Order of two Bloch levels at Y in an orthorhombic lattice with space group Pma2

A particle in the infinite continuum has H = −∇² + V, with

V = −0.2 C₁ − 0.3 C₂ − 0.1 C₃ − 0.4 C₄
C₁ = cos y
C₂ = cos z
C₃ = sin z
C₄ = sin x sin y cos z

The coordinates are the phases bᵢ·r of the cell's reciprocal basis, so ∇² = ∂x² + 1.5∂y² + 2∂z², with energies in units of ħ²b₁²/2m. Reciprocal vectors G = (h, j, l) have integer entries, and |G|² = h² + 1.5j² + 2l².

At Bloch vector k = (0, 1/2, 0), sector A is even under (x, y, z) → (−x + π, y, z), and odd under (−x, −y, z). Sector B is even under (−x + π, y, z) and (x + π, −y, z). Bound their lowest levels, E_A and E_B, and Δ = E_B − E_A.

Bounds are rounded outwards (lower ones down, upper ones up). Percentages and bounds on Δ come from the printed numbers.

Term by term V ≥ −(0.2×1 + 0.3×1 + 0.1×1 + 0.4×1) = −1, and subdividing the cell proves V ≥ v = −0.755.

Sector A has symmetrized waves of kinetic energy 0.375, 1.375, 2.375, …, of which 13 are needed.

function | kinetic energy t | mean square
f₁ = sin(y/2) | 0.375 | 1/2
f₂ = sin x cos(y/2) | 1.375 | 1/4
f₃ = sin(y/2) sin z | 2.375 | 1/4
f₄ = sin(y/2) cos z | 2.375 | 1/4
f₅ = sin x cos(y/2) cos z | 3.375 | 1/8
f₆ = sin(3y/2) | 3.375 | 1/2
f₇ = sin x cos(3y/2) | 4.375 | 1/4
f₈ = sin(3y/2) cos z | 5.375 | 1/4
f₉ = sin x cos(3y/2) cos z | 6.375 | 1/8
f₁₀ = sin(y/2) sin 2z | 8.375 | 1/4
f₁₁ = sin(y/2) cos 2z | 8.375 | 1/4
f₁₂ = sin x cos(y/2) cos 2z | 9.375 | 1/8
f₁₃ = sin x cos(3y/2) cos 2z | 12.375 | 1/8

C₁f₁ = −(1/2) f₁ + (1/2) f₆
C₂f₁ = f₄
C₃f₁ = f₃
C₄f₁ = (1/2) f₅ − (1/2) f₉
Vf₁ = 0.1 f₁ − 0.1 f₃ − 0.3 f₄ − 0.2 f₅ − 0.1 f₆ + 0.2 f₉
C₁f₄ = −(1/2) f₄ + (1/2) f₈
C₂f₄ = (1/2) f₁ + (1/2) f₁₁
C₃f₄ = (1/2) f₁₀
C₄f₄ = (1/4) f₂ − (1/4) f₇ + (1/4) f₁₂ − (1/4) f₁₃
Vf₄ = −0.15 f₁ − 0.1 f₂ + 0.1 f₄ + 0.1 f₇ − 0.1 f₈ − 0.05 f₁₀ − 0.15 f₁₁ − 0.1 f₁₂ + 0.1 f₁₃

So f₁ has energy θ = 0.375 + 0.1 = 0.475, and squared couplings (after normalization) w₃ = 0.1²/2 = 0.005, w₄ = 0.3²/2 = 0.045, w₅ = 0.2²/4 = 0.01, w₆ = 0.1² = 0.01 and w₉ = 0.2²/4 = 0.01. Orthogonal to f₁ and f₄, H ≥ t + v ≥ 1.375 − 0.755 = 0.62. So E = 0.4368 is a lower bound if the Schur complement of H − E on f₁ and f₄ is nonnegative. Each other function lowers that by at most the product of its couplings over t + v − E, which leaves 1/2 × [[a, b], [b, c]], with
a = 0.0382 − 0.005/1.1832 − 0.02/2.1832 − 0.01/5.1832 ≥ 0.02288
c = 1.0191 − 0.005/0.1832 − 0.005/3.1832 − 0.005/4.1832 − 0.0125/7.1832 − 0.0025/8.1832 − 0.0025/11.1832 ≥ 0.98677
b = −0.15
As a > 0 and ac ≥ b², E_A ≥ 0.4368. From above, f₁ + u f₄ has energy (0.475 − 0.3 u + 1.2375 u²)/(1 + 0.5 u²), and u = 0.15 gives E_A ≤ 0.4528.

Sector B starts at t = 0.375, 1.375, 2.375, …, of which 13 are needed.

function | t | mean square
g₁ = cos(y/2) | 0.375 | 1/2
g₂ = sin x sin(y/2) | 1.375 | 1/4
g₃ = cos(y/2) cos z | 2.375 | 1/4
g₄ = cos(y/2) sin z | 2.375 | 1/4
g₅ = sin x sin(y/2) cos z | 3.375 | 1/8
g₆ = cos(3y/2) | 3.375 | 1/2
g₇ = sin x sin(3y/2) | 4.375 | 1/4
g₈ = cos(3y/2) cos z | 5.375 | 1/4
g₉ = sin x sin(3y/2) cos z | 6.375 | 1/8
g₁₀ = cos(y/2) cos 2z | 8.375 | 1/4
g₁₁ = cos(y/2) sin 2z | 8.375 | 1/4
g₁₂ = sin x sin(y/2) cos 2z | 9.375 | 1/8
g₁₃ = sin x sin(3y/2) cos 2z | 12.375 | 1/8

C₁g₁ = (1/2) g₁ + (1/2) g₆
C₂g₁ = g₃
C₃g₁ = g₄
C₄g₁ = (1/2) g₅ + (1/2) g₉
Vg₁ = −0.1 g₁ − 0.3 g₃ − 0.1 g₄ − 0.2 g₅ − 0.1 g₆ − 0.2 g₉
C₁g₃ = (1/2) g₃ + (1/2) g₈
C₂g₃ = (1/2) g₁ + (1/2) g₁₀
C₃g₃ = (1/2) g₁₁
C₄g₃ = (1/4) g₂ + (1/4) g₇ + (1/4) g₁₂ + (1/4) g₁₃
Vg₃ = −0.15 g₁ − 0.1 g₂ − 0.1 g₃ − 0.1 g₇ − 0.1 g₈ − 0.15 g₁₀ − 0.05 g₁₁ − 0.1 g₁₂ − 0.1 g₁₃

Here θ = 0.375 − 0.1 = 0.275, and w₃ = 0.3²/2 = 0.045, w₄ = 0.1²/2 = 0.005, w₅ = 0.2²/4 = 0.01, w₆ = 0.1² = 0.01 and w₉ = 0.2²/4 = 0.01. Keeping g₁ and g₃, with E = 0.2386 below 1.375 − 0.755:
a = 0.0364 − 0.005/1.3814 − 0.02/2.3814 − 0.01/5.3814 ≥ 0.02252
c = 1.0182 − 0.005/0.3814 − 0.005/3.3814 − 0.005/4.3814 − 0.0125/7.3814 − 0.0025/8.3814 − 0.0025/11.3814 ≥ 1.00025
b = −0.15
As a > 0 and ac ≥ b², E_B ≥ 0.2386. From above, g₁ + u g₃ has energy (0.275 − 0.3 u + 1.1375 u²)/(1 + 0.5 u²), and u = 0.15 gives E_B ≤ 0.2528.

So far −0.2142 ≤ Δ ≤ −0.184, which already puts B lower. Now let P project on a sector's n functions of least kinetic energy, listed above or not. Ritz's upper bound ignores the rest. Schur's lower bound keeps the couplings to them, but lowers V to −0.755 among them. Aronszajn's lowers W = V + 0.755 ≥ 0 to WP(PWP)⁻¹PW, and also bounds the second level, which Temple's inequality needs.

sector | n | Ritz (upper) | Schur | Aronszajn | Temple | (upper − best lower)/splitting | time
A | 1 | 0.475 | 0.422 | 0.425 | −0.077 | 25% | 4 ms
A | 4 | 0.451 | 0.438 | 0.439 | 0.410 | 6.0% | 5 ms
A | 9 | 0.4428 | 0.4408 | 0.4408 | 0.4297 | 1.0% | 5 ms
A | 24 | 0.441055 | 0.441040 | 0.441040 | 0.440853 | 0.0075% | 7 ms
A | 58 | 0.44104126 | 0.44104119 | 0.44104119 | 0.44103992 | 3.5×10⁻⁵% | 13 ms
B | 1 | 0.275 | 0.228 | 0.231 | 0.043 | 22% | 4 ms
B | 4 | 0.251 | 0.239 | 0.240 | 0.223 | 5.5% | 3 ms
B | 9 | 0.2441 | 0.2418 | 0.2419 | 0.2343 | 1.1% | 3 ms
B | 24 | 0.242158 | 0.242144 | 0.242144 | 0.242030 | 0.0070% | 4 ms
B | 58 | 0.24214547 | 0.24214541 | 0.24214541 | 0.24214456 | 3.0×10⁻⁵% | 13 ms

Hence −0.19889585 ≤ Δ ≤ −0.19889572, and B is lower. Among all the levels at this k (uncertified), E_A is band 2 and E_B is band 1.

First-order perturbation theory gives Δ = −0.2. Second order gives 0.475 − 0.05/2 − 0.02/3 − 0.01/6 ≈ 0.441667 for A, which is provably too high, by about 0.31% of |Δ|. For B it gives 0.275 − 0.05/2 − 0.02/3 − 0.01/6 ≈ 0.241667, which is provably too low, by about 0.24% of |Δ|.

Against E_B ≈ 0.242145, at n = 9 the Ritz value, 0.244016, is 0.001871 too high and the Schur bound, 0.241894, is 0.000251 too low. The omitted part of the state has mean kinetic energy 6.4 and mean potential −0.04 (uncertified), where the bound assumes −0.755. Giving every omitted function the least of their kinetic energies, 5.375, makes the Schur bound 0.241375, which multiplies its error by 3.1. Using the floor −1 instead makes the Schur bound 0.241793, which multiplies its error by 1.4.